Lowest level of a polyomino of 18 squares with repulsive and attractive walls

· · A B · ·
C D E F · ·
· G H I J ·
K L M N O P
· Q · R · ·

In the union of these 18 unit squares, a particle has the energy ∫|∇ψ|² + ∮αψ², so that ∂ψ/∂n + αψ = 0 on the boundary. Here α = −1 along the bottom of C, the bottom of M and the right of R; and α = 0.5 on every other wall. Bound the lowest eigenvalue λ, in the continuum, and decide its sign. Which shared edges matter most to the lower bound?

Bounds are rounded outwards (lower ones down, upper ones up). Gaps and losses come from the printed numbers.

A constant ψ gives λ ≤ (0.5×23 − 1×3)/18 = 17/36. Along a straight run of squares, the energy per unit probability is at least the lowest level of an interval with the same length and end coefficients.

direction | runs | length | α at the ends | level ≥
along x | AB | 2 | 0.5, 0.5 | 0.426
along x | CDEF, GHIJ | 4 | 0.5, 0.5 | 0.185
along x | KLMNOP | 6 | 0.5, 0.5 | 0.108
along x | Q | 1 | 0.5, 0.5 | 0.921
along x | R | 1 | −1, 0.5 | −1.184
along y | AEHM | 4 | −1, 0.5 | −1.001
along y | BFINR | 5 | 0.5, 0.5 | 0.138
along y | C | 1 | −1, 0.5 | −1.184
along y | DGLQ | 4 | 0.5, 0.5 | 0.185
along y | JO | 2 | 0.5, 0.5 | 0.426
along y | K, P | 1 | 0.5, 0.5 | 0.921

No square's two runs are cheaper than R's, so slicing gives λ ≥ −1.046.

From above, try a piecewise bilinear ψ with these corner values:

 ·  ·  2  3  2  ·  ·
 5  6  5  5  3  ·  ·
11  8  7  7  5  4  ·
 2  5  8  9  8  5  2
 2  4  8 13 12  4  2
 ·  4  3  7 19  ·  ·

Summed over A to R, ∫|∇ψ|² = (40 + 28 + 118 + 30 + 24 + 48 + 28 + 16 + 52 + 52 + 40 + 76 + 94 + 102 + 220 + 40 + 76 + 352)/6 = 718/3 and ∫ψ² = (526 + 394 + 2080 + 1536 + 1308 + 924 + 1774 + 2170 + 1918 + 1114 + 400 + 1444 + 3292 + 4020 + 1996 + 400 + 844 + 5986)/36 = 16063/18. The integral of ψ² is 1343/3 where α = −1 and 2179/3 where α = 0.5. So λ ≤ 2787/16063 ≤ 0.1736.

Hersch's method gives each shared edge its own number p, and adds p∫ψ² over that edge to the energy on one side and −p∫ψ² on the other, which changes nothing in total. Each square then separates into intervals with these Robin coefficients at their ends (α at walls), and λ is at least the lowest square's level. The table gives each interval's two coefficients and its ground state, with rounded constants and coordinates measured within the square, and adds up the exact levels, each rounded down.

square | x ends: ground state | y ends: ground state | level ≥
A | (0.5, 0.18): cos(0.789x − 0.56) | (−0.78, 0.5): cosh(0.858(1−y) + 0.67) | 0.622 − 0.736 = −0.114
B | (−0.18, 0.5): cos(0.456x + 0.38) | (−0.55, 0.5): cosh(0.575(1−y) + 1.3) | 0.207 − 0.331 = −0.124
C | (0.5, 0.67): cos(1.03x − 0.45) | (−1, 0.5): cosh(1.09(1−y) + 0.50) | 1.059 − 1.184 = −0.125
D | (−0.67, 0.24): cosh(0.827(1−x) + 0.30) | (0.14, 0.5): cos(0.762y − 0.18) | −0.685 + 0.580 = −0.105
E | (−0.24, 0.15): cosh(0.360(1−x) + 0.44) | (−0.43, 0.78): sin(0.114(1−y) + 0.15) | −0.130 + 0.013 = −0.117
F | (−0.15, 0.5): cos(0.496x + 0.29) | (−0.59, 0.55): cosh(0.608(1−y) + 1.5) | 0.245 − 0.370 = −0.125
G | (0.5, −0.08): cos(0.577x − 0.71) | (−0.29, −0.14): cosh(0.673(1−y) − 0.21) | 0.332 − 0.453 = −0.121
H | (0.08, 0.1): cos(0.421x − 0.19) | (−0.5, 0.43): cosh(0.540(1−y) + 1.1) | 0.177 − 0.292 = −0.115
I | (−0.1, 0.4): cos(0.486x + 0.20) | (−0.59, 0.59): exp(−0.59y) | 0.236 − 0.349 = −0.113
J | (−0.4, 0.5): sinh(0.311(1−x) + 0.73) | (−0.35, 0.5): sinh(0.154(1−y) + 0.32) | −0.097 − 0.024 = −0.121
K | (0.5, −0.93): cosh(1.02x + 0.54) | (0.5, 0.5): cos(0.960y − 0.48) | −1.034 + 0.921 = −0.113
L | (0.93, −1.05): cosh(1.07x + 1.3) | (0.93, 0.29): cos(1.02y − 0.74) | −1.139 + 1.036 = −0.103
M | (1.05, 0.25): cos(1.03x − 0.79) | (−1, 0.5): cosh(1.09(1−y) + 0.50) | 1.064 − 1.184 = −0.120
N | (−0.25, 0.95): sin(0.611(1−x) + 0.57) | (−0.67, 0.59): cosh(0.699(1−y) + 1.2) | 0.373 − 0.488 = −0.115
O | (−0.95, 0.93): cosh(0.954(1−x) + 2.2) | (0.5, 0.35): cos(0.888y − 0.51) | −0.910 + 0.788 = −0.122
P | (−0.93, 0.5): cosh(1.02(1−x) + 0.54) | (0.5, 0.5): cos(0.960y − 0.48) | −1.034 + 0.921 = −0.113
Q | (0.5, 0.5): cos(0.960x − 0.48) | (0.5, −0.93): cosh(1.02y + 0.54) | 0.921 − 1.034 = −0.113
R | (0.5, −1): cosh(1.09x + 0.50) | (0.5, 0.67): cos(1.03y − 0.45) | −1.184 + 1.059 = −0.125

Hence λ ≥ −0.125, set by C, F and R. Subdividing tightens this. Each row below uses the optimal p on its grid for the lower bound, and Rayleigh–Ritz with piecewise biquadratic functions for the upper one. The best trial state's kinetic energy is 0.581. Graded parts grow as 1:3:5:… from both ends.

parts per side | numbers p | functions | lower | upper | gap/kinetic energy | time
1 | 23 | 99 | −0.119 | 0.035 | 27% | 20 ms
2 equal | 118 | 341 | −0.0459 | 0.0159 | 11% | 30 ms
4 graded | 524 | 1257 | −0.0109 | 0.0063 | 3.0% | 70 ms
8 graded | 2200 | 4817 | −0.00002 | 0.00448 | 0.77% | 0.2 s
16 graded | 9008 | 18849 | 0.00302 | 0.00418 | 0.20% | 0.9 s

The attraction is too weak to pull λ below zero, which row 5 above is the first to prove.

The undivided squares give −0.1185 with optimal p. Here one edge at a time is held at p = 0, a plain Neumann cut, and the others are re-optimized.

edge | size of its best p | λ ≥ | loss
C–D or N–R | 0.68 | −0.7565 | 0.6380
L–M | 1.06 | −0.3620 | 0.2435
N–O | 0.95 | −0.2111 | 0.0926
M–N | 0.25 | −0.1943 | 0.0758
L–Q | 0.93 | −0.1612 | 0.0427
I–N | 0.60 | −0.1502 | 0.0317
H–M | 0.50 | −0.1450 | 0.0265
K–L | 0.93 | −0.1391 | 0.0206
O–P | 0.93 | −0.1350 | 0.0165
F–I | 0.59 | −0.1289 | 0.0104
A–E | 0.78 | −0.1271 | 0.0086
E–H | 0.43 | −0.1255 | 0.0070
I–J | 0.40 | −0.1254 | 0.0069
G–L | 0.29 | −0.1247 | 0.0062

No other edge costs more than the last row.